Thermal correlation of the spin-½ Heisenberg antiferromagnet in a field on the sawtooth chain at T = 4

The infinite sawtooth chain has sites A and B in each cell (x). With a bare letter meaning cell 0, the bonds of type 1 are the translates of A–B and A–B(−1); those of type 2 are the translates of A–A(1). Each site has Pauli matrices σ = (X, Y, Z), and H is the sum of σᵢ·σⱼ over bonds of type 1, (1/2) σᵢ·σⱼ over bonds of type 2 and −Zᵢ over sites. Bound ⟨Z₁Z₂⟩, where spin 1 is on A and spin 2 is on B, in any equilibrium state at temperature T = 4 that has all of H's symmetries.

Bounds are rounded outwards (lower ones down, upper ones up), unless marked "about". Gaps come from the printed numbers.

In equilibrium no local operator a can lower the free energy, which gives the energy–entropy balance ⟨a†[H,a]⟩/T ≥ ⟨a†a⟩ ln(⟨a†a⟩/⟨aa†⟩). The right side is convex, and so at least its tangent (1 + t)⟨a†a⟩ − c⟨aa†⟩ whenever c ≥ eᵗ.

Number the nearby sites 3 = B(−1), 4 = A(1), 5 = A(−1). Then [H, X₁] = −2iZ₁Y₂ + 2iY₁Z₂ − 2iZ₁Y₃ + 2iY₁Z₃ − iZ₁Y₄ − iZ₁Y₅ + iY₁Z₄ + iY₁Z₅ − 2iY₁ and [H, Z₁] = −2iY₁X₂ + 2iX₁Y₂ − 2iY₁X₃ + 2iX₁Y₃ − iY₁X₄ − iY₁X₅ + iX₁Y₄ + iX₁Y₅, and so on. Symmetry, with complex conjugation, reduces the averages needed below to m₁ = ⟨Z₁Z₂⟩, m₂ = ⟨X₁X₂⟩, m₃ = ⟨X₁X₄⟩, m₄ = ⟨Z₁Z₄⟩, m₅ = ⟨Z₂Z₃⟩ and m₆ = ⟨Z₂Z₅⟩. Each inequality is scaled to whole numbers.

For an upper bound:
a = X₂ − X₁Z₂ + iY₁ − iZ₁Y₂ has ⟨a†a⟩ = 4 + 4m₁, ⟨aa†⟩ = 4 − 4m₁ and ⟨a†[H,a]⟩ = −8 − 18m₁ − 16m₂ − 8m₃ − 8m₄ − 4m₅ − 2m₆, and with t = 1/4, c = 9/7 gives −26 − 205m₁ − 56m₂ − 28m₃ − 28m₄ − 14m₅ − 7m₆ ≥ 0.
a = Z₂ − iX₁Y₂ + iY₁X₂ has ⟨a†a⟩ = 3 − 2m₁ − 4m₂, ⟨aa†⟩ = 3 − 2m₁ + 4m₂ and ⟨a†[H,a]⟩ = 8 − 14m₁ − 32m₂ + 4m₃ + 4m₅ + 2m₆, and with t = 1/2, c = 5/3 gives 15 − 23m₁ + 28m₂ + 6m₃ + 6m₅ + 3m₆ ≥ 0.
The positive operator (1 − Z₂Z₄)(1 + Z₁Z₄) gives 1 − 2m₁ + m₄ ≥ 0.
Added with weights 1, 2, 21, these make 25 − 293m₁ − 16m₃ − 7m₄ − 2m₅ − m₆ ≥ 0. As no m exceeds 1 in size, m₁ ≤ 51/293, about 0.174.

Imposing this for every a on k connected sites, at 12 equally spaced t up to ±1.375, with stationarity and positive density matrices on k + 1 sites, is a semidefinite program. Gaps are relative to the size of a 14-site cluster's uncertified −0.22.
k | shapes of k sites | unknown averages | m₁ ≥ | m₁ ≤ | gap | time
1 | 2 | 6 | −1.000 | 0.356 | 616% | 0.3 s
2 | 2 | 25 | −0.476 | 0.015 | 223% | 0.3 s
3 | 4 | 106 | −0.337 | −0.095 | 110% | 6 s

At k = 3, the range is [−0.846, 1.000] without the balance inequalities, [−0.645, −0.074] with only the negative t, [−0.337, −0.085] with only the positive t, and [−0.344, −0.092] with four t up to ±1.125. Leaving out stationarity gives [−0.338, −0.094]. At other temperatures, with the t spaced to suit, it is [−0.071, −0.051] at T = 16, [−0.156, −0.080] at T = 8, [−0.569, −0.091] at T = 2 and [−0.679, −0.115] at T = 1.